Which solvable potential comes closest to a power-law potential?

In the continuum in three dimensions, H = −∇² + V(r) (ħ = 1, mass ½), with V(r) = r^(5/2). With n radial nodes, bound the levels (n = 0, ℓ = 3), (n = 2, ℓ = 1), (n = 0, ℓ = 4) and (n = 0, ℓ = 6) by pointwise comparison with solvable potentials. Errors, in brackets, are relative to the kinetic energy.

Bounds are rounded outwards (lower ones down, upper ones up). Errors and the gap come from the printed numbers.

Let U be V plus the centrifugal term. If U − W ≥ c everywhere, min–max puts each level above c plus W's level, and U − W ≤ c puts it below. Each c is proved in interval arithmetic, for rounded parameters. Only some of the forms tried are listed. On each side the last is the best, leaving aside any that barely improves on a simpler one. Errors are measured from the middle of the node count's interval.

For n = 0, ℓ = 3, U = r^(5/2) + 12/r², and a validated node count gives 10.7230 < E < 10.7231, with a kinetic energy near 5.96.
- The oscillator form, W = s(s − 1)/r² + b²r², has the level b(4n + 2s + 1). With s = 4 and b = 1.31: W = 12/r² + 1.7161r² and U − W ≥ −1.22, tightest at r ≈ 1.9. Adding 1.31·9 ≈ 11.790 gives E ≥ 10.57 (2.6%).
- The Morse form, W = α²b²(e^(−2α(r − s)) − 2e^(−α(r − s))), has the level −α²(b − n − ½)² if b > n + ½, on the whole line, which only lowers it. With α = 0.46, s = 1.66 and b = 13.3: W = 37.429924[e^(−0.92(r − 1.66)) − 2e^(−0.46(r − 1.66))] and U − W ≥ 45.242, tightest at r ≈ 1.3. Adding −(0.46·12.8)² ≈ −34.669 gives E ≥ 10.57 (2.6%).
- From below, the search found no gain from moving s away from 4 in the oscillator form.
- The trigonometric Rosen–Morse form, W = s(s − 1)α²/sin²(αr) − bα cot(αr), has the level −b²/(2n + 2s)² + α²(n + s)² inside a wall at π/α. With α = 0.71, s = 4.97 and b = 11.9: W = 9.94634669/sin²(0.71r) − 8.449 cot(0.71r) and U − W ≤ −0.2142, tightest at r ≈ 1.4 and 2.2. Adding 3.5287² − (11.9/9.94)² ≈ 11.0185 gives E ≤ 10.805 (1.4%).
The gap is 3.9%. This is how far the two best curves lie from U:
r | 0.99 | 1.4 | 1.8 | 2.2 | 2.7
probability inside r | 2% | 17% | 52% | 83% | 98%
Morse, below | 0.530 | 0.025 | 0.093 | 0.035 | 0.401
trigonometric Rosen–Morse, above | 0.397 | 0.004 | 0.038 | 0.0004 | 0.449

For n = 2, ℓ = 1, U = r^(5/2) + 2/r², and a validated node count gives 16.496 < E < 16.497, with a kinetic energy near 9.16.
- Morse, with α = 0.5, s = 1.19 and b = 12.4: W = 38.44[e^(−(r − 1.19)) − 2e^(−0.5(r − 1.19))] and U − W ≥ 39.747, tightest at r ≈ 0.59 and 2.5. Adding −(0.5·9.9)² ≈ −24.503 gives E ≥ 15.24 (14%).
- Oscillator, with s = 2 and b = 1.36: W = 2/r² + 1.8496r² and U − W ≥ −1.774, tightest at r ≈ 2.2. Adding 1.36·13 ≈ 17.680 gives E ≥ 15.90 (6.5%).
- Trigonometric Rosen–Morse, with α = 0.77, s = 2.86 and b = 9.09: W = 3.15399084/sin²(0.77r) − 6.9993 cot(0.77r) and U − W ≤ 4.227, tightest at r ≈ 0.71 and 2.7. Adding 3.7422² − (9.09/9.72)² ≈ 13.129 gives E ≤ 17.36 (9.4%).

For n = 0, ℓ = 4, U = r^(5/2) + 20/r², and a validated node count gives 13.3682 < E < 13.3683, with a kinetic energy near 7.43.
- Oscillator, with s = 5 and b = 1.33: W = 20/r² + 1.7689r² and U − W ≥ −1.419, tightest at r ≈ 2.0. Adding 1.33·11 ≈ 14.630 gives E ≥ 13.21 (2.1%).
- Morse, with α = 0.44, s = 1.85 and b = 14.7: W = 41.835024[e^(−0.88(r − 1.85)) − 2e^(−0.44(r − 1.85))] and U − W ≥ 52.288, tightest at r ≈ 2.3. Adding −(0.44·14.2)² ≈ −39.038 gives E ≥ 13.25 (1.6%).
- Trigonometric Rosen–Morse, with α = 0.65, s = 6.11 and b = 15.7: W = 13.19133725/sin²(0.65r) − 10.205 cot(0.65r) and U − W ≤ −0.6863, tightest at r ≈ 1.5 and 2.4. Adding 3.9715² − (15.7/12.22)² ≈ 14.1222 gives E ≤ 13.436 (0.91%).

For n = 0, ℓ = 6, U = r^(5/2) + 42/r², and a validated node count gives 18.8113 < E < 18.8114, with a kinetic energy near 10.5.
- Oscillator, with s = 7 and b = 1.38: W = 42/r² + 1.9044r² and U − W ≥ −2.053, tightest at r ≈ 2.3. Adding 1.38·15 ≈ 20.700 gives E ≥ 18.64 (1.6%).
- Morse, with α = 0.38, s = 2.18 and b = 20.4: W = 60.093504[e^(−0.76(r − 2.18)) − 2e^(−0.38(r − 2.18))] and U − W ≥ 75.8982, tightest at r ≈ 2.6. Adding −(0.38·19.9)² ≈ −57.1838 gives E ≥ 18.714 (0.93%).
- Trigonometric Rosen–Morse, with α = 0.55, s = 8.7 and b = 28.7: W = 20.264475/sin²(0.55r) − 15.785 cot(0.55r) and U − W ≤ −1.3166, tightest at r ≈ 1.9 and 2.7. Adding 4.785² − (28.7/17.4)² ≈ 20.17562 gives E ≤ 18.860 (0.46%).

By these comparisons, the step from (n = 0, ℓ = 4) up to (n = 2, ℓ = 1) is between 2.4 and 4.2, which proves their order.